Weighted Anderson clusters for the spin-1 Heisenberg J₁–J₂ chain

Each site n ∈ ℤ has a spin Sₙ of length 1 (ħ = 1), and

H = Σₙ [Sₙ·Sₙ₊₁ + Sₙ·Sₙ₊₂].

Bound the ground-state energy per site, e, by sharing each coupling among its copies in a finite cluster, equally and then optimally.

Gaps come from the printed, rounded bounds.

If the translates of K add up to H, then e is at least K's lowest level. All bounds are verified and rounded outwards. On S₁S₂S₃, equal shares give

K = (1/2) (S₁·S₂ + S₂·S₃) + S₁·S₃.

The sectors of K begin at −2 for total spin 0 (1 multiplet), −2 for 1 (3), −0.5 for 2 (2) and 2 for 3 (1). So e ≥ −2.

On S₁…S₅, equal shares give

K = (1/4) (S₁·S₂ + S₂·S₃ + S₃·S₄ + S₄·S₅) + (1/3) (S₁·S₃ + S₂·S₄ + S₃·S₅).

The lowest sectors of K begin at −1.8351 for total spin 0 (6 multiplets), −1.802 for 1 (15), −1.386 for 2 (15) and −0.635 for 3 (10). So e ≥ −1.836.

The lowest multiplet has ⟨S₁·S₂⟩ = −1.32, ⟨S₂·S₃⟩ = 0.15, ⟨S₃·S₄⟩ = 0.15 and ⟨S₄·S₅⟩ = −1.32; ⟨S₁·S₃⟩ = −1.15, ⟨S₂·S₄⟩ = −1.44 and ⟨S₃·S₅⟩ = −1.15. To first order, moving part of a positive coupling to a copy with a higher mean raises the level. Optimizing and rounding gives

K = 0.17 S₁·S₂ + 0.33 S₂·S₃ + 0.33 S₃·S₄ + 0.17 S₄·S₅ + 0.45 S₁·S₃ + 0.1 S₂·S₄ + 0.45 S₃·S₅.

The lowest sectors of K begin at −1.550 for total spin 0, −1.6575 for 1, −1.647 for 2 and −1.521 for 3. So e ≥ −1.658. This cluster's −1.654 in the table below uses the shares before rounding.

Matrix-product states of bond dimension χ give e ≤ −1.247 (χ = 2), −1.435 (χ = 4), −1.468 (χ = 8), −1.505 (χ = 16), −1.522 (χ = 32) and −1.523 (χ = 48). The table has each cluster's lower bound with equal shares, that level's total spin, and the bound with optimized shares. A gap is the distance to −1.523 as a fraction of |e| ≈ 1.523.

cluster | states | equal shares | total spin | gap | optimized | gap | time
S₁S₂S₃ | 27 | −2 | degenerate | 31% | −2 | 31% | 0.01 s
S₁…S₄ | 81 | −2.216 | 0 | 46% | −2 | 31% | 0.02 s
S₁…S₅ | 243 | −1.836 | 0 | 21% | −1.654 | 8.6% | 0.07 s
S₁…S₆ | 729 | −1.866 | 0 | 23% | −1.642 | 7.8% | 0.2 s
S₁…S₇ | 2187 | −1.770 | 0 | 16% | −1.641 | 7.7% | 0.6 s
S₁…S₈ | 6561 | −1.757 | 0 | 15% | −1.598 | 4.9% | 1 s
S₁…S₉ | 19683 | −1.709 | 0 | 12% | −1.571 | 3.2% | 2 s

So −1.571 ≤ e ≤ −1.523. The lower bound comes from the row S₁…S₉, by a separate certificate that is not printed. Optimized, S₁…S₅ already beats the −1.709 of nine spins with equal shares. On S₁…S₇ optimizing gains 0.129. With the rest kept equal, reweighting Sₙ·Sₙ₊₁ alone recovers 81% of the unrounded gain; Sₙ·Sₙ₊₂ alone, 34% (separate gains need not add up).

On S₁…S₉, the rounded shares below, listed from left to right, prove e ≥ −1.578. This cluster's −1.571 in the table above uses the shares before rounding. At the optimum, some state of the lowest level gives all copies of a term one mean. The means are uncertified.

term | copies' means at equal shares | new shares | common mean at the optimum | trial state
Sₙ·Sₙ₊₁ | −1.36, 0.35, −0.46, −0.21, −0.21, −0.46, 0.35, −1.36 | 0.03, 0.11, 0.17, 0.19, 0.19, 0.17, 0.11, 0.03 | −0.318 | −0.300
Sₙ·Sₙ₊₂ | −1.20, −1.44, −1.27, −1.21, −1.27, −1.44, −1.20 | 0.1, 0.1, 0.22, 0.16, 0.22, 0.1, 0.1 | −1.252 | −1.223

Periodic rings have the uncertified energies per site −1.5370 for 8 sites (inside [−1.571, −1.523]), −1.4448 for 9 (above) and −1.5560 for 10 (inside).

With coupling J on Sₙ·Sₙ₊₂, the cluster S₁…S₅ has these rounded best shares. The upper bounds use χ ≤ 16.

J | equal-share bound | shares of Sₙ·Sₙ₊₁ | Sₙ·Sₙ₊₂ | e ≥ | e ≤
0.25 | −1.265 | 0.2, 0.3, 0.3, 0.2 | 0.1, 0.05, 0.1 | −1.2389 | −1.2330
0.5 | −1.299 | 0.14, 0.36, 0.36, 0.14 | 0.18, 0.14, 0.18 | −1.174 | −1.141
1.5 | −2.583 | 0.18, 0.32, 0.32, 0.18 | 0.72, 0.06, 0.72 | −2.346 | −2.143
2 | −3.393 | 0.2, 0.3, 0.3, 0.2 | 1, 0, 1 | −3.093 | −2.813